Closed-walk bounds for the Γ-matrix Kitaev model on a four-coordinated hexagonal net, K = (3, 3, 1)

Spins 3/2, each with five anticommuting Hermitian matrices Γ that square to 1, sit on an infinite four-coordinated hexagonal net. Its 3D cell has six sites (A1 to A6), and A2(−1,0,0) is A2 shifted by (−1,0,0) cells. Each cell's twelve bonds form three symmetry classes:
class 1, K₁ = 3: A1–A2, A3–A5, A4–A6 (making dimers)
class 2, K₂ = 3: A1–A2(−1,0,0), A3–A5(0,1,0), A4–A6(1,1,0) (making dimers)
class 3, K₃ = 1: A1–A3, A1–A6(0,0,−1), A2–A4(0,0,−1), A2–A5, A3–A4, A5–A6 (making chains)
A site uses a different Γ for each of its bonds in H = Σ K ΓᵢΓⱼ. Bound the ground-state energy per site, e, without assuming a flux sector.

Bounds are rounded outwards (lower ones down, upper ones up). Gaps come from the printed bounds.

Kitaev's mapping turns H into free Majorana fermions with conserved bond signs uᵢⱼ = −uⱼᵢ = ±1. For the best signs, e = −⟨|ε|⟩/2, averaged over the eigenvalues ε of Mᵢⱼ = iKuᵢⱼ. Row sums show |ε| ≤ 8. The moments μₙ = ⟨εⁿ⟩ count closed walks, and odd loops cancel against their reverses. Let w₁, w₂, w₃, w₄, w₅ be the mean product of iu around these loops, from −1 (π flux) to 1:
w₁: A1–A2–A5–A3, three squares a cell
w₂: A1–A2–A5–A6–A4–A3, three hexagons a cell
w₃: A1–A2–A1(1,0,0)–A3(1,0,0)–A5(1,1,0)–A6(1,1,0)–A4–A3, twelve octagons a cell
w₄: A1–A3–A5–A6–A4(−1,−1,0)–A3(−1,−1,0)–A5(−1,0,0)–A2(−1,0,0), six octagons a cell
w₅: A1–A3–A4–A6–A5–A2–A4(0,0,−1)–A6(0,0,−1), three octagons a cell
With ΣK² = 20 at A1,
  μ₂ = 20
  μ₄ = 636 + 36w₁
  μ₆ = 23240 + 3240w₁ + 54w₂
  μ₈ = 912688 + 215280w₁ + 7704w₂ + 2592w₃ + 1296w₄ + 72w₅

Cauchy–Schwarz gives e ≥ −√μ₂/2 ≥ −2.2361. An even polynomial that touches t = |ε| from above at 3 and 6 uses more:
  32076 + 6075t² − 108t⁴ + t⁶ − 26244t = (t − 3)²(t − 6)²(99 + 18t + t²) ≥ 0.
Averaging gives 26244⟨|ε|⟩ ≤ 108128 − 648w₁ + 54w₂, which is at most 108830, at w₁ = −1 and w₂ = 1. So e ≥ −54415/26244 > −2.0735.

For a trial sector, take u = 1 along each bond as listed, but −1 on A1–A2(−1,0,0), A4–A6(1,1,0), A1–A3 and A3–A4, repeated in every cell. Then w₁ = −1, w₂ = 1, w₃ = −1, w₄ = 1 and w₅ = −1, and this sector has μ₄ = 600 and μ₆ = 20054. Hölder's inequality gives e ≤ −√(μ₂³/μ₄)/2 ≤ −1.8257, and polynomials under |ε| of degree 8, 12 and 32 give −1.9519, −1.9850 and −2.0148. An uncertified band sum is −2.0206.

Any even polynomial above |ε| on [0, 8] bounds e from below once every loop is given its worst flux. A linear program picks one of each degree, and Sturm's theorem checks it. The last two columns describe the uncertified optimum, and like the gap they use the loop relations.
degree | loop types | e ≥ | with loop relations | relative gap to −2.0148 | touches at t | w₁, w₂, w₃, w₄
2 | 0 | −2.2361 | −2.2361 | 11% | 4.5 | –
4 | 1 | −2.1562 | −2.1562 | 7.0% | 3.9, 8.0 | −1
6 | 2 | −2.0676 | −2.0676 | 2.6% | 2.4, 5.9 | −1, 1
8 | 5 | −2.0600 | −2.0587 | 2.2% | 2.3, 5.7, 8.0 | −1, 1, −1, 1
10 | 22 | −2.0471 | −2.0407 | 1.3% | 1.8, 4.7, 6.2 | −0.91, 1, −0.91, 1
12 | 80 | −2.0435 | −2.0373 | 1.1% | 1.6, 4.3, 6.1, 8.0 | −1, 1, −1, 1
14 | 392 | −2.0425 | −2.0320 | 0.85% | 1.4, 3.8, 5.8, 6.5 | −0.95, 1, −0.95, 1
Loops of types 1 and 3 merge into one of type 4, whose sign is their product. That relation requires −w₁ − w₃ − w₄ ≤ 1. Without the relations, the optimum at degree 8 has w₁ = −1, w₃ = −1 and w₄ = −1, which makes the left side 3.

The best lower bound is the table's entry for degree 14 with loop relations, from a separate polynomial that isn't printed. So −2.0320 ≤ e ≤ −2.0148. At degree 14 with the loop relations, w₁ ≥ 0.02 would force e ≥ −2.0147, so over 49% of those squares have π flux. The 0.0172 between the bounds is too wide for this energy argument to fix the sign of w₁, w₂ or w₃. Only w₁, w₂ and w₃ were tested in this way.